Boundary terms in a cluster bound for the spinless t–V model on a chain with four-rings and five sites per cell at n = 1/5

Spinless fermions move on an infinite one-dimensional lattice with sites A, B, C, D and E in each cell. Each cell's bonds, with the far end's cell offset in brackets, are of four types:
  α: A–D, D–E
  β: B–C
  γ: C–D
  δ: B–C(1), C–B(1)
Coordination numbers are 1 for A and E, 3 for B and D, and 4 for C.

  H = Σ_bonds [−t T_ij + V n_i n_j],

with T_ij = c†_i c_j + h.c. and n_i = c†_i c_i. Here t = 1 and V = 2. There are n = 1/5 fermions per site, or 1 per cell, and e is the ground-state energy per site.

Take the cluster B0 C0 A1 B1 C1 D1 E1 B2 C2, with sites numbered 1 to 9 in that order. Sites are named by position, so B1 is site B of cell 1. Which equalities between the means of equivalent operators raise its lower bound on e most, starting from equal weights?

Bounds are rounded outwards (lower ones down, upper ones up). Gaps and percentages come from the printed numbers.

Averaging a ground state over the lattice's symmetries keeps its energy and gives equivalent terms equal means. The equivalent sites are A ~ E. So if a cluster operator h has the same total coefficient, for each type of term, as one cell of H − μ Σ n_i, then 5e − μ = ⟨h⟩, which is at least the lowest level λ of h over all sectors of particle number. Each bound has its own best μ, and a cluster's means refer to a mixture of the lowest states of h with the right density. The cluster has the bonds α 36 67, β 12 45 89, γ 56, δ 15 24 49 58. Equal weights give
  h = −(T_36 + T_56 + T_67) − (1/3)(T_12 + T_45 + T_89) − 0.5(T_15 + T_24 + T_49 + T_58) + 2(n_3 n_6 + n_5 n_6 + n_6 n_7) + (2/3)(n_1 n_2 + n_4 n_5 + n_8 n_9) + (n_1 n_5 + n_2 n_4 + n_4 n_9 + n_5 n_8) − μ[(n_3 + n_6 + n_7) + (1/3)(n_1 + n_2 + n_4 + n_5 + n_8 + n_9)],
and e ≥ −0.4677 at μ ≈ −1.55. The largest sector has 126 states. Some of the means that should agree are (uncertified)
  T_12 0.160, T_45 0.140;
  n_1 n_2 0.009, n_4 n_5 0.107;
  T_15 0.301, T_24 0.591;
  n_1 0.079, n_4 0.344;
  n_2 0.259, n_5 0.377.

Upper bounds come from trial states. Uncorrelated sites, filled at random, have energy 0.096. A Hartree–Fock state with about equal densities on equivalent sites gives e ≤ −0.4075. Matrix-product states of bond dimension 16 and 40 give e ≤ −0.4129 and −0.4130. A gap is the distance from a lower bound to −0.4130, relative to the energy 0.096 + 0.4130 = 0.5090 gained over the uncorrelated sites.

If operators F and G are equivalent in the lattice, a multiple of F − G may be added to h, and the best one forces ⟨F⟩ = ⟨G⟩. Below, operators are averaged over the permutations generated by (3 7) and (1 8)(2 9). For the five types of operator whose means disagree most, among simple ones on up to three orbitals, imposing just the most violated relation gives
  T_24 − T_15, with mean 0.290: e ≥ −0.4546;
  n_4 − n_1, with mean 0.265: e ≥ −0.4528;
  n_5 T_24 − n_2 T_15, with mean 0.154: e ≥ −0.4517;
  n_5 − n_2, with mean 0.118: e ≥ −0.4614;
  n_4 n_5 − n_1 n_2, with mean 0.098: e ≥ −0.4517.
Each step below makes such trials and keeps the best, reoptimizing all coefficients. An arrow is a translation, and ~ another symmetry.
step | F | G | their sites | ⟨F⟩, ⟨G⟩ before | both after | lower bound | its rise as a share of the starting gap
1 | n_5 T_24 | n_2 T_15 | C1 C0 B1 ~ C0 B0 C1 | 0.214, 0.060 | 0.087 | −0.4517 | 29%
2 | n_4 | n_1 | B1 → B0 | 0.215, 0.101 | 0.135 | −0.4475 | 7.7%
3 | n_5 T_12 | n_2 T_45 | C1 B0 C0 ~ C0 B1 C1 | 0.061, 0.013 | 0.034 | −0.4436 | 7.1%
4 | n_5 | n_2 | C1 → C0 | 0.306, 0.256 | 0.287 | −0.4425 | 2.0%
5 | T_12 | T_45 | B0 C0 → B1 C1 | 0.238, 0.178 | 0.221 | −0.4392 | 6.0%

Steps 1 and 3 bring in operators that h did not contain. Rounded to three decimals, the final certificate, at μ = −1.293, adds to h
  0.249(n_5 T_24 − n_2 T_15) + 1.016(n_4 − n_1) − 0.298(n_5 T_12 − n_2 T_45) + 0.503(n_5 − n_2) + 0.558(T_12 − T_45).
With 0, 1, 2, … fermions the lowest levels are about 0.00, −0.903, −0.903, −0.78, −0.31, 0.70, 2.67, 5.78, 10.33, 18.46. The proved minimum gives e ≥ [−0.9027 − 1.293]/5 ≥ −0.4392.

Optimizing the weights of H's terms imposes 6 relations and gives −0.4392. Whole families add next to nothing to that. The trials were of n_k T_ij and n_k n_i n_j, alone and in combination.

The gap 0.0262 of the best bound splits among the terms of H by the difference of their uncertified means:
term | coefficient per site | mean in the bound | in the best trial state | part of the gap
T_ij on α bonds | −0.4 | 0.3933 | 0.4246 | −0.013
n_i n_j on α bonds | 0.8 | 0.0005 | 0.0002 | −0.0002
T_ij on β bonds | −0.2 | 0.2210 | 0.2667 | −0.009
n_i n_j on β bonds | 0.4 | 0.0169 | 0.0077 | −0.004
T_ij on γ bonds | −0.2 | 0.5494 | 0.5550 | −0.001
n_i n_j on γ bonds | 0.4 | 0.0140 | 0.0104 | −0.001
T_ij on δ bonds | −0.4 | 0.3584 | 0.2365 | 0.049
n_i n_j on δ bonds | 0.8 | 0.0037 | 0.0103 | 0.005

Result: −0.4392 ≤ e ≤ −0.4130, a gap of 5.1%. The lower bound comes from step 5, as worked above. The best mean-field energy found, −0.4075, is too high by 0.0055 to 0.0317.